The one-dimensional exponential model of He₂

Four electrons on a continuous line repel by w(r) = exp(−r/2), in atomic units. Fixed nuclei of charges 2 and 2 at x = −0.5 and 0.5 attract each with v(x) = −2 exp(−|x + 0.5|/2) − 2 exp(−|x − 0.5|/2). E is the lowest singlet, and E′ the lowest triplet. Nuclear repulsion is not included.

Bounds, including those on v and orbital energies, are rounded outwards (lower ones down, upper ones up). Gaps come from the printed numbers.

Cutting the line at ±20 with Neumann conditions can only lower E, and v ≥ −0.001 outside. With one, two, three or four electrons out there, their repulsion dropped and the rest bounded as below, the energy is at least −5.355 − 0.001 = −5.356, −4.633 − 2 × 0.001 = −4.635, −2.659 − 3 × 0.001 = −2.662 or −4 × 0.001 = −0.004. So a lower bound for |x| < 20 holds on the whole line, up to −5.356.

At the nuclei, v(0.5) = −2 exp(−0.5) − 2 = −3.213. Inside the cuts, orbitals 1 to 5 have energies of at least −2.659, −1.670, −0.991, −0.577, −0.280. Dropping w gives E ≥ −2 × 2.659 − 2 × 1.670 = −8.658.

A preliminary trial state gives E ≤ −5.63. Bazley's inequality w ≥ P[P(w + c)⁻¹P]⁻¹P − c holds for any projection P and shift c > 0. If P keeps the orbital products with energy under the cutoff −5.63 + 6c, all others stay at or above −5.63, and a finite matrix gives the bound. Projected singly, the pairs in the orbitals (1,1,2,2), even or odd under exchange, would trade means for harmonic means:
pair | number | ⟨w⟩ | 1/⟨1/(w + 0.02)⟩ − 0.02
(1,1) even | 1 | 0.701 | 0.641
(1,2) odd | 3 | 0.560 − 0.102 ≈ 0.458 | 0.401
(1,2) even | 1 | 0.560 + 0.102 ≈ 0.662 | 0.582
(2,2) even | 1 | 0.526 | 0.387
First order is about −8.658 + 0.701 + 3 × 0.458 + 0.662 + 0.526 ≈ −5.395. The cutoff −5.51 keeps 81 singlets and gives −5.679. The best trial state's main configurations in the first eight orbitals have these uncertified weights.
orbitals | energy | in that matrix's lowest state | in the best trial state
(1,1,2,2) | −2 × 2.659 − 2 × 1.670 = −8.658 | 0.7310 | 0.7128
(1,1,2,4) | −2 × 2.659 − 1.670 − 0.577 = −7.565 | 0.2078 | 0.2205
(1,2,2,3) | −2.659 − 2 × 1.670 − 0.991 = −6.990 | 0.0263 | 0.0278
(1,1,3,3) | −2 × 2.659 − 2 × 0.991 = −7.300 | 0.0253 | 0.0263
(1,1,4,4) | −2 × 2.659 − 2 × 0.577 = −6.472 | 0.0045 | 0.0060
(1,2,3,4) | −2.659 − 1.670 − 0.991 − 0.577 = −5.897 | 0.0012 | 0.0017
(1,1,3,5) | −2 × 2.659 − 0.991 − 0.280 = −6.589 | 0.0015 | 0.0015
all others | – | 0.0024 | 0.0034

Rayleigh–Ritz with walls at ±20 gives upper bounds, and gaps are relative to w's effect, 3.02.
c | cutoff | Neumann states | lower | upper | gap | time
0.02 | −5.51 | 81 | −5.679 | −5.634 | 1.5% | 0.11 s
0.15 | −4.73 | 234 | −5.658 | −5.636 | 0.73% | 0.23 s
0.3 | −3.83 | 609 | −5.650 | −5.638 | 0.40% | 0.54 s
So −5.650 ≤ E ≤ −5.638. Removing electrons in turn (the least spin is lowest, by Lieb–Mattis) leaves He₂⁺ in [−5.3523, −5.3485], costing 0.2857 to 0.3015, then He₂²⁺ in [−4.63227, −4.63202], costing 0.71623 to 0.72028, then He₂³⁺ in [−2.65807, −2.65804], costing 1.97395 to 1.97423.

The same method encloses the other state.
state | bound without w (inside the cuts) | main orbitals and weight | lower | upper | minus E
lowest triplet | −7.979 | (1,1,2,3), 55% | −5.4521 | −5.4421 | [0.1859, 0.2079]

Moving the two nuclei gives:
distance | nuclear repulsion | that plus E | E′ − E
0.5 | 4w(0.5) = 3.1152 | [−2.716, −2.704] | [0.139, 0.169]
1 | 4w(1) = 2.4261 | [−3.224, −3.211] | [0.1859, 0.2079]
1.5 | 4w(1.5) = 1.8895 | [−3.5386, −3.5285] | [0.2340, 0.2590]
2.5 | 4w(2.5) = 1.1460 | [−3.839, −3.825] | [0.330, 0.356]
The total falls at each step outwards.